Contact wells on a network of wires

(a) A network has the vertices A, B, C, D, E, wires of lengths AB = 1, AC = 1, BD = 1, CE = 1 and AD = 2, and two infinite leads at B, one infinite lead at C and one infinite lead at D. A continuous ψ on it has the energy ∫ψ′² − Σgᵢψ(i)², with g = (3/2, −3, 1, 1, −1/2) at the vertices. Enclose the lowest energy E₀.
(b) As in (a), with g = (3/2, −3, 1, 1, −3/2).
(c) As in (a), with g = (3/2, −3, 1, 1, −3).

Bounds are rounded outwards (lower ones down, upper ones up). Gaps and percentages come from the rounded numbers as printed.

(a) At fixed values v on the wells, the least ∫(ψ′² + κ²ψ²) is κv·Mv. A stretch of length L adds coth κL to M's diagonal at both ends and −1/sinh κL between them, and a half-line adds 1. So E₀ ≥ −κ² exactly when κM − diag g ≥ 0, and as no off-diagonal entry is positive it is enough that κ(Mv)ᵢ ≥ gᵢvᵢ for one positive v. Rational e^κ makes M rational.

κ = ln 3 gives (coth, 1/sinh) = (5/4, 3/4) for L = 1 and (41/40, 9/40) for L = 2. With v = (1, 1, 1, 1, 1),
  (9/5) ln 3 ≥ 3/2, as (Mv)₁ = 141/40 − 3/4 − 3/4 − 9/40 = 9/5
  3 ln 3 ≥ −3, as (Mv)₂ = −3/4 + 9/2 − 3/4 = 3
  2 ln 3 ≥ 1, as (Mv)₃ = −3/4 + 7/2 − 3/4 = 2
  (23/10) ln 3 ≥ 1, as (Mv)₄ = −9/40 − 3/4 + 131/40 = 23/10
  (1/2) ln 3 ≥ −1/2, as (Mv)₅ = −3/4 + 5/4 = 1/2
so E₀ ≥ −ln²3 > −1.207.

κ = ln(5/3) gives (coth, 1/sinh) = (17/8, 15/8) for L = 1 and (353/272, 225/272) for L = 2. With v = (20, 5, 18, 11, 11),
  (15975/272) ln(5/3) ≥ 30, as (Mv)₁ = 7545/68 − 75/8 − 135/4 − 2475/272 = 15975/272
  −(215/8) ln(5/3) ≥ −15, as (Mv)₂ = −75/2 + 125/4 − 165/8 = −215/8
  (291/8) ln(5/3) ≥ 18, as (Mv)₃ = −75/2 + 189/2 − 165/8 = 291/8
  (6183/272) ln(5/3) ≥ 11, as (Mv)₄ = −1125/68 − 75/8 + 13233/272 = 6183/272
  −(83/8) ln(5/3) ≥ −11/2, as (Mv)₅ = −135/4 + 187/8 = −83/8
so E₀ ≥ −ln²(5/3) > −0.261.

κ = ln(8/5) gives (coth, 1/sinh) = (89/39, 80/39) for L = 1 and (4721/3471, 3200/3471) for L = 2. Then v = (3, 1, 3, 2, 2) has Mv = (26809/3471, −48/13, 251/39, 15506/3471, −62/39), and κv·Mv = (26809/1157 − 48/13 + 251/13 + 31012/3471 − 124/39) ln(8/5) < 27/2 − 3 + 9 + 4 − 2 = Σgv². So E₀ ≤ −ln²(8/5) < −0.220.

So −0.261 ≤ E₀ ≤ −0.220, a gap of 17% of |E₀|. Numerically (uncertified) E₀ ≈ −0.2460. On the same scale the lower bounds −1.207 and −0.261 miss it by 391% and 6.1%, and the upper by 11%.

(b) κ = ln 3 gives (coth, 1/sinh) = (5/4, 3/4) for L = 1 and (41/40, 9/40) for L = 2. With v = (1, 1, 1, 1, 1),
  (9/5) ln 3 ≥ 3/2, as (Mv)₁ = 141/40 − 3/4 − 3/4 − 9/40 = 9/5
  3 ln 3 ≥ −3, as (Mv)₂ = −3/4 + 9/2 − 3/4 = 3
  2 ln 3 ≥ 1, as (Mv)₃ = −3/4 + 7/2 − 3/4 = 2
  (23/10) ln 3 ≥ 1, as (Mv)₄ = −9/40 − 3/4 + 131/40 = 23/10
  (1/2) ln 3 ≥ −3/2, as (Mv)₅ = −3/4 + 5/4 = 1/2
so E₀ ≥ −ln²3 > −1.207.

κ = ln(8/5) gives (coth, 1/sinh) = (89/39, 80/39) for L = 1 and (4721/3471, 3200/3471) for L = 2. With v = (27, 7, 21, 16, 8),
  (101547/1157) ln(8/5) ≥ 81/2, as (Mv)₁ = 185067/1157 − 560/39 − 560/13 − 51200/3471 = 101547/1157
  −(1648/39) ln(8/5) ≥ −21, as (Mv)₂ = −720/13 + 1792/39 − 1280/39 = −1648/39
  (1757/39) ln(8/5) ≥ 21, as (Mv)₃ = −720/13 + 1519/13 − 640/39 = 1757/39
  (121568/3471) ln(8/5) ≥ 16, as (Mv)₄ = −28800/1157 − 560/39 + 85936/1157 = 121568/3471
  −(968/39) ln(8/5) ≥ −12, as (Mv)₅ = −560/13 + 712/39 = −968/39
so E₀ ≥ −ln²(8/5) > −0.221.

κ = ln(3/2) gives (coth, 1/sinh) = (13/5, 12/5) for L = 1 and (97/65, 72/65) for L = 2. Then v = (3, 1, 2, 2, 1) has Mv = (693/65, −24/5, 14/5, 58/13, −11/5), and κv·Mv = (2079/65 − 24/5 + 28/5 + 116/13 − 11/5) ln(3/2) < 27/2 − 3 + 4 + 4 − 3/2 = Σgv². So E₀ ≤ −ln²(3/2) < −0.164.

So −0.221 ≤ E₀ ≤ −0.164, a gap of 28% of |E₀|. Numerically (uncertified) E₀ ≈ −0.2066. On the same scale the lower bounds −1.207 and −0.221 miss it by 484% and 7.0%, and the upper by 21%.

(c) κ = ln 3 gives (coth, 1/sinh) = (5/4, 3/4) for L = 1 and (41/40, 9/40) for L = 2. With v = (1, 1, 1, 1, 1),
  (9/5) ln 3 ≥ 3/2, as (Mv)₁ = 141/40 − 3/4 − 3/4 − 9/40 = 9/5
  3 ln 3 ≥ −3, as (Mv)₂ = −3/4 + 9/2 − 3/4 = 3
  2 ln 3 ≥ 1, as (Mv)₃ = −3/4 + 7/2 − 3/4 = 2
  (23/10) ln 3 ≥ 1, as (Mv)₄ = −9/40 − 3/4 + 131/40 = 23/10
  (1/2) ln 3 ≥ −3, as (Mv)₅ = −3/4 + 5/4 = 1/2
so E₀ ≥ −ln²3 > −1.207.

κ = ln(8/5) gives (coth, 1/sinh) = (89/39, 80/39) for L = 1 and (4721/3471, 3200/3471) for L = 2. With v = (11, 3, 8, 7, 2),
  (125473/3471) ln(8/5) ≥ 33/2, as (Mv)₁ = 226193/3471 − 80/13 − 640/39 − 22400/3471 = 125473/3471
  −(224/13) ln(8/5) ≥ −9, as (Mv)₂ = −880/39 + 256/13 − 560/39 = −224/13
  (232/13) ln(8/5) ≥ 8, as (Mv)₃ = −880/39 + 1736/39 − 160/39 = 232/13
  (56231/3471) ln(8/5) ≥ 7, as (Mv)₄ = −35200/3471 − 80/13 + 37597/1157 = 56231/3471
  −(154/13) ln(8/5) ≥ −6, as (Mv)₅ = −640/39 + 178/39 = −154/13
so E₀ ≥ −ln²(8/5) > −0.221.

κ = ln(3/2) gives (coth, 1/sinh) = (13/5, 12/5) for L = 1 and (97/65, 72/65) for L = 2. Then v = (4, 1, 3, 2, 1) has Mv = (972/65, −36/5, 33/5, 218/65, −23/5), and κv·Mv = (3888/65 − 36/5 + 99/5 + 436/65 − 23/5) ln(3/2) < 24 − 3 + 9 + 4 − 3 = Σgv². So E₀ ≤ −ln²(3/2) < −0.164.

So −0.221 ≤ E₀ ≤ −0.164, a gap of 30% of |E₀|. Numerically (uncertified) E₀ ≈ −0.1872. On the same scale the lower bounds −1.207 and −0.221 miss it by 545% and 18%, and the upper by 12%.